Delsarte–Yudin bounds for 68 pure states on ℂP² with the Coulomb repulsion 1/r

N = 68 pure states of a system with 3 levels act as classical particles. Unit vectors x and y have the distance r = √(1 − |⟨x,y⟩|²). The energy E sums 1/r over all 2278 pairs, and E₀ is its minimum.

Bounds are rounded outwards (lower ones down, upper ones up). Gaps come from the printed bounds, and shares of the gap are rounded so that they add up.

With t = |⟨x,y⟩|², a pair has f(t) = 1/(1 − t)^(1/2). The zonal polynomials of ℂP² are P₁ = (3t − 1)/2, P₂ = (10t² − 8t + 1)/3, P₃ = (35t³ − 45t² + 15t − 1)/4, P₄ = (126t⁴ − 224t³ + 126t² − 24t + 1)/5, P₅ = (462t⁵ − 1050t⁴ + 840t³ − 280t² + 35t − 1)/6, P₆ = (1716t⁶ − 4752t⁵ + 4950t⁴ − 2400t³ + 540t² − 48t + 1)/7, … By the addition theorem, each structure factor S_k = 1 + (1/34) Σ_pairs P_k(t) is a sum of squares. For h = Σ c_k P_k,
E = 2312 c₀ − 34 h(1) + Σ_pairs (f − h) + 34 Σ_(k≥1) c_k S_k,
so E₀ ≥ 2312 c₀ − 34 h(1) if h ≤ f and c₁, c₂, … ≥ 0.

Where should h touch f? The uniform moments are ⟨t^j⟩ = 1/3, 1/6, 1/10, 1/15, 1/21, 1/28, … If S₁ to S_m vanished, a particle's 67 partners would have Σ t^j = 68⟨t^j⟩ − 1 = 65/3, 31/3, 29/5, 53/15, 47/21, 10/7, … up to j = m. Rule m, the Gauss or Radau quadrature for these sums, puts w partners at each root t of a polynomial. As f's derivatives are nonnegative, its Hermite interpolant there is an h ≤ f. Each has c_k ≥ 0, and proves E₀ ≥ 34 Σ w f. The last column is the rule's own 1 + Σ w P_(m+1)(t), which no real configuration can make negative. All entries are calculated from the unrounded t and w.
m | polynomial | t (w) | f(t) | lower bound | S_(m+1)
1 | 201t − 65 | 0.323 (67) | 1.216 | 2769 | −11
2 | t(65t − 31) | 0 (21.57), 0.477 (45.43) | 1.000, 1.383 | 2869.0 | −7.6
3 | 295t² − 218t + 25 | 0.142 (40.29), 0.597 (26.71) | 1.080, 1.575 | 2909.4 | −3.1
4 | t(125t² − 110t + 19) | 0 (9.54), 0.236 (37.59), 0.644 (19.87) | 1.000, 1.144, 1.676 | 2918.75 | −0.80
5 | 140t³ − 135t² + 30t − 1 | 0.040 (15.38), 0.271 (33.15), 0.653 (18.47) | 1.021, 1.171, 1.697 | 2919.76 | 3.4
At m = 6, the rule has a root outside (0, 1). Rule 5 has S₇ = 1.9, S₈ = −1.7, S₉ = 1.9, S₁₀ = 1.1, S₁₁ = 1.1.

For an explicit h of degree 5, round the nodes to 0.05, 0.05, 0.25, 0.25, 0.65, 0.65 (doubled where h is tangent). Calculated unrounded and shown to 5 decimals, f's divided differences are
order 0: 1.02598, 1.02598, 1.1547, 1.1547, 1.69031, 1.69031
order 1: 0.53999, 0.64361, 0.7698, 1.33902, 2.41473
order 2: 0.51811, 0.63095, 1.42305, 2.68927
order 3: 0.56418, 1.32017, 3.16554
order 4: 1.25999, 3.07562
order 5: 3.02606
h = 1.02598 + 0.53999(t − 0.05) + 0.51811(t − 0.05)² + 0.56418(t − 0.05)²(t − 0.25) + 1.25999(t − 0.05)²(t − 0.25)² + 3.02606(t − 0.05)²(t − 0.25)²(t − 0.65)
= 0.99981 + 0.50947t + 0.21665t² + 1.33635t³ − 2.52259t⁴ + 3.02606t⁵
= 1.3153 + 0.94143 P₁ + 0.68818 P₂ + 0.40872 P₃ + 0.17281 P₄ + 0.0393 P₅.
Here f − h = (t − 0.05)²(t − 0.25)²(t − 0.65)² f⁽⁶⁾(ξ)/720 ≥ 0, h(1) = 3.566 and E₀ ≥ 2919.7.

Rule 5 violates S₈ ≥ 0. Linear programs go further, with h ≤ f proved in interval arithmetic.
degree | k > 5 held at S_k ≈ 0 | nearest shells t (w) with w ≥ 0.01, uncertified | lower bound | next S_k ≤ −0.002 (k ≤ 20) | seconds
8 | 8 | 0.105 (13.91), 0.288 (28.79), 0.654 (18.18) | 2919.86 | S₉ = −0.17 | 0.06
9 | 8, 9 | 0.123 (13.72), 0.292 (27.53), 0.655 (18.14) | 2919.87 | – | 0.06

The best of 1000 numerical descents has, numerically, 68 inequivalent sites, with t from 3×10⁻⁵ to 0.721. Its verified energy gives 2919.87 ≤ E₀ ≤ 2921.02. Random positions average 3037.3, so the correlation energy (the amount that the upper bound saves) is 116.3. Relative to the correlation energy, the gap is 131% at degree 1, 45% at 2, 10% at 3, 2.0% at 4, 1.1% at 5, 1.0% at 8 and 0.99% at 9.

Of the remaining gap of 1.15, Σ (f − h) supplies 31.7% (all shares are uncertified, and from unrounded values). Here the trial's pairs are assigned to the relaxed optimum's nearest shell in t:
r | partners, relaxed | partners, trial | share of gap
0.588 | 18.1 | 18.85 | 28.5%
0.841 | 27.5 | 25.44 | 2.9%
0.936 | 13.7 | 13.59 | 0.2%
0.996 | 7.62 | 9.12 | 0.1%
The S_k supply 68.3%. Forbidding P_k at degree 9 adds the last column to the relative gap. A 0 means zero within the solvers' tolerance.
k | c_k | relaxed S_k | trial S_k | share of gap | loss
1 | 0.946 | 0 | 3.8×10⁻⁶ | under 0.1% | 444%
2 | 0.698 | 0 | 0.00014 | 0.3% | 110%
3 | 0.422 | 0 | 0.0037 | 4.6% | 38%
4 | 0.187 | 0 | 0.015 | 8.1% | 7.3%
5 | 0.0465 | 0 | 0.34 | 46.5% | 0.57%
6 | 0 | 3.6 | 3.2 | 0% | 0
7 | 0 | 0.98 | 0.67 | 0% | 0
8 | 0.00396 | 0 | 0.47 | 5.5% | 0.092%
9 | 0.00182 | 0 | 0.62 | 3.3% | 0.0087%

No slack term can exceed the gap, so a ground state has every r ≥ 0.23 (by interval bounds on the last f − h; the trial's least is 0.528) and S₁ ≤ 1.15/(34c₁) ≤ 0.036.